Lower bounds from smaller clusters, for α e⁺ e⁻ e⁻

Four point charges move in continuous three-dimensional space, with H = Σ pᵢ²/2mᵢ + Σᵢ<ⱼ qᵢqⱼ/rᵢⱼ and ħ = 1. Particles 1 to 4 are α, e⁺, e⁻, e⁻, with charges +2, +1, −1, −1 and masses 7294.3, 1, 1, 1 in electron masses, so that energies are in hartree. Only Coulomb forces act, and nothing decays. E is the bottom of the spectrum, at zero total momentum, with identical particles symmetric in space. Labels such as 13 name groups of particles. Bound E by splitting H.

Bounds are rounded outwards (lower ones down, upper ones up). Gaps, and percentages of them, come from the printed numbers.

If H is split into pieces, E is at least the sum of their ground energies. An attraction −g/r with kinetic energy νk²/2, where the momentum k is conjugate to the separation, has the ground energy −g²/(2ν). An isolated pair has ν = 1/mᵢ + 1/mⱼ:
attracting pairs | g | ν | energy alone
13, 14 | 2 | 1/7294.3 + 1 | −2.000
23, 24 | 1 | 2 | −0.25

Drop the repulsions (12, 34) and divide each particle's kinetic energy equally among its attractions. Rounded down, the pairs get ν₁₃ = ν₁₄ = 0.5000; ν₂₃ = ν₂₄ = 1, so E ≥ −½[2 × 4/0.5000 + 2 × 1/1] = −9.0000. Better, particle 1 gives 0.5 to 13 and 0.5 to 14; 2 gives 0.5 to 23 and 0.5 to 24; 3 gives all to 13; 4 gives all to 14. Then ν₁₃ = ν₁₄ = 1.000; ν₂₃ = ν₂₄ = 0.5, and E ≥ −½[2 × 4/1.000 + 2 × 1/0.5] = −6.0000.

At zero total momentum p₁ can be eliminated, and any combination Σcₙpₙ with cⱼ − cᵢ = 1 (and c₁ = 0) is conjugate to the separation of i and j. A semidefinite program picks
k₁₃ = 0.145p₂ + p₃ + 0.009p₄, ν₁₃ = 0.941
k₁₄ = 0.145p₂ + 0.009p₃ + p₄, ν₁₄ = 0.941
k₂₃ = −0.746p₂ + 0.254p₃ − 0.04p₄, ν₂₃ = 0.862
k₂₄ = −0.746p₂ − 0.04p₃ + 0.254p₄, ν₂₄ = 0.862
To three decimals, Σνk² is 0.999p₂² + 0.998p₃² + 0.998p₄² − 0.001p₃·p₄, and twice the kinetic energy is p₂² + p₃² + p₄². Unrounded, the latter minus the former is positive semidefinite. So E ≥ −½[2 × 4/0.941 + 2 × 1/0.862] ≥ −5.4109.

A triple can also keep part of a repulsion. Each takes a positive part of the kinetic form, which fixes its three ν (rounded here, with their shares of the isolated values; the rest of each is spent in triples that lack that pair). Its energy is at least inf (hφ)/φ for its Hamiltonian h and any φ > 0 (Barta). Here log φ is a polynomial of 255 terms in compactified distances, and Bernstein expansions verify the infimum. With optimized shares:
134: potential −1.54/r₁₃ − 1.54/r₁₄ + 1/r₃₄, with ν₁₃ = 0.7298 (73%), ν₁₄ = 0.7298 (73%), ν₃₄ = 1.4028 (70%). Its pair 13 alone would have −1.625, and the triple is above −2.14095.
123 (and likewise 124): potential −0.46/r₁₃ − 1/r₂₃ + 1/r₁₂, with ν₁₃ = 0.2696 (27%), ν₂₃ = 1.2755 (64%), ν₁₂ = 0.3855 (39%). Its pair 13 alone would have −0.3924, and the triple is above −0.39777.
No attraction goes to 234. So E ≥ −2.14095 − 2 × 0.39777 ≥ −2.9365.

From above, the separately calculated fragments 134 + 2 give E ≤ −2.9033, which 200 correlated Gaussians don't improve. Relative to that energy:
pieces | E ≥ | gap | seconds
pairs, equal shares | −9.0000 | 210% | –
pairs, tuned shares | −6.0000 | 107% | –
pairs, mixed momenta | −5.4109 | 86% | 0.03
triples | −2.9365 | 1.1% | 51
Thus −2.9365 ≤ E ≤ −2.9033, from the row for triples. Triples close 99% of the gap that pairs leave.

The rest is uncertified. The triples' own trial energies add up to −2.9195, so up to about 51% of their gap comes from bounding them, and the rest from the splitting. With the repulsions dropped, the best triples would give about −5.29. The last column is the loss, relative to |E|, of the best splitting without that triple and its copies.
triple | loss without it
134 | 37%
123 (×2) | 43%